Lowest level of an undecomino with repulsive walls

· · A · · ·
· · B · C D
E F G H I ·
· J · · K ·

In the union of these 11 unit squares, a particle has the energy ∫|∇ψ|² + ∮αψ², so that ∂ψ/∂n + αψ = 0 on the boundary. Here α = 1 on every wall. Bound the lowest eigenvalue λ, in the continuum. Also bound s = ∫ψ² over the walls with α = 1, for the normalized ground state.

Bounds are rounded outwards (lower ones down, upper ones up). Gaps and the bounds on s come from the printed numbers.

A constant ψ gives λ ≤ (1×24)/11 = 24/11. Along a straight run of squares, the energy per unit probability is at least the lowest level of an interval with the same length and end coefficients.

direction | runs | length | α at the ends | level ≥
along x | A, B, J, K | 1 | 1, 1 | 1.707
along x | CD | 2 | 1, 1 | 0.740
along x | EFGHI | 5 | 1, 1 | 0.208
along y | ABG, CIK | 3 | 1, 1 | 0.434
along y | D, E, H | 1 | 1, 1 | 1.707
along y | FJ | 2 | 1, 1 | 0.740

No square's two runs are cheaper than G's, so slicing gives λ ≥ 0.642.

From above, try a piecewise bilinear ψ with these corner values:

 ·  ·  6  6  ·  ·  ·
 ·  · 12 12  7 11  6
 7 13 20 20 17 14  6
 6 15 18 18 17 13  ·
 ·  8  7  ·  7  8  ·

Summed over A to K, ∫|∇ψ|² = (216 + 384 + 304 + 276 + 348 + 166 + 24 + 34 + 76 + 508 + 376)/6 = 452 and ∫ψ² = (3024 + 9408 + 5542 + 3216 + 3954 + 9880 + 13008 + 11680 + 8410 + 5434 + 4738)/36 = 13049/6. The integral of ψ² is 10654/3 where α = 1. So λ ≤ 24020/13049 ≤ 1.841.

Hersch's method gives each shared edge its own number p, and adds p∫ψ² over that edge to the energy on one side and −p∫ψ² on the other, which changes nothing in total. Each square then separates into intervals with these Robin coefficients at their ends (α at walls), and λ is at least the lowest square's level. The table gives each interval's two coefficients and its ground state, with rounded constants and coordinates measured within the square, and adds up the exact levels, each rounded down.

square | x ends: ground state | y ends: ground state | level ≥
A | (1, 1): cos(1.31x − 0.65) | (−0.573, 1): sinh(0.358(1−y) + 0.37) | 1.707 − 0.128 = 1.579
B | (1, 1): cos(1.31x − 0.65) | (−0.449, 0.573): sinh(0.358(1−y) + 0.73) | 1.707 − 0.129 = 1.578
C | (1, 0.573): cos(1.17x − 0.71) | (−0.367, 1): sin(0.468(1−y) + 0.44) | 1.359 + 0.219 = 1.578
D | (−0.573, 1): sinh(0.358(1−x) + 0.37) | (1, 1): cos(1.31y − 0.65) | −0.128 + 1.707 = 1.579
E | (1, −0.573): sinh(0.358x + 0.37) | (1, 1): cos(1.31y − 0.65) | −0.128 + 1.707 = 1.579
F | (0.573, −0.207): cos(0.469x − 0.88) | (0.573, 1): cos(1.17y − 0.46) | 0.220 + 1.359 = 1.579
G | (0.207, 0.14): cos(0.580x − 0.34) | (1, 0.449): cos(1.11y − 0.73) | 0.336 + 1.241 = 1.577
H | (−0.14, 0.019): cosh(0.359(1−x) + 0.053) | (1, 1): cos(1.31y − 0.65) | −0.129 + 1.707 = 1.578
I | (−0.019, 1): cos(0.846x + 0.022) | (0.573, 0.367): cos(0.929y − 0.55) | 0.715 + 0.862 = 1.577
J | (1, 1): cos(1.31x − 0.65) | (1, −0.573): sinh(0.358y + 0.37) | 1.707 − 0.128 = 1.579
K | (1, 1): cos(1.31x − 0.65) | (1, −0.573): sinh(0.358y + 0.37) | 1.707 − 0.128 = 1.579

Hence λ ≥ 1.577, set by G and I. Subdividing tightens this. Each row below uses the optimal p on its grid for the lower bound, and Rayleigh–Ritz with piecewise biquadratic functions for the upper one. Graded parts grow as 1:3:5:… from both ends.

parts per side | numbers p | functions | lower | upper | gap/upper | time
1 | 10 | 69 | 1.578 | 1.600 | 1.4% | 9 ms
2 equal | 64 | 225 | 1.5891 | 1.5979 | 0.55% | 20 ms
4 graded | 304 | 801 | 1.5947 | 1.5972 | 0.16% | 40 ms
8 graded | 1312 | 3009 | 1.59642 | 1.59706 | 0.040% | 0.1 s
16 graded | 5440 | 11649 | 1.59687 | 1.59704 | 0.011% | 0.7 s

If α = 1 is changed to β, the old ground state shows that the new level is at most 1.59704 + (β − 1)s.

β | lower | upper | hence
0.5 | 0.91708 | 0.91718 | s ≤ 1.36
0.9 | 1.4742 | 1.4746 | s ≤ 1.23
1.1 | 1.7136 | 1.7141 | s ≥ 1.16
1.5 | 2.1337 | 2.1344 | s ≥ 1.07

The best biquadratic trial state has s = 1.20, with 19.1% along the bottom of GH, 10.5% along the top of EF, 9.7% along the top of H, 9.1% along the right of AB and 51.6% along the other 14.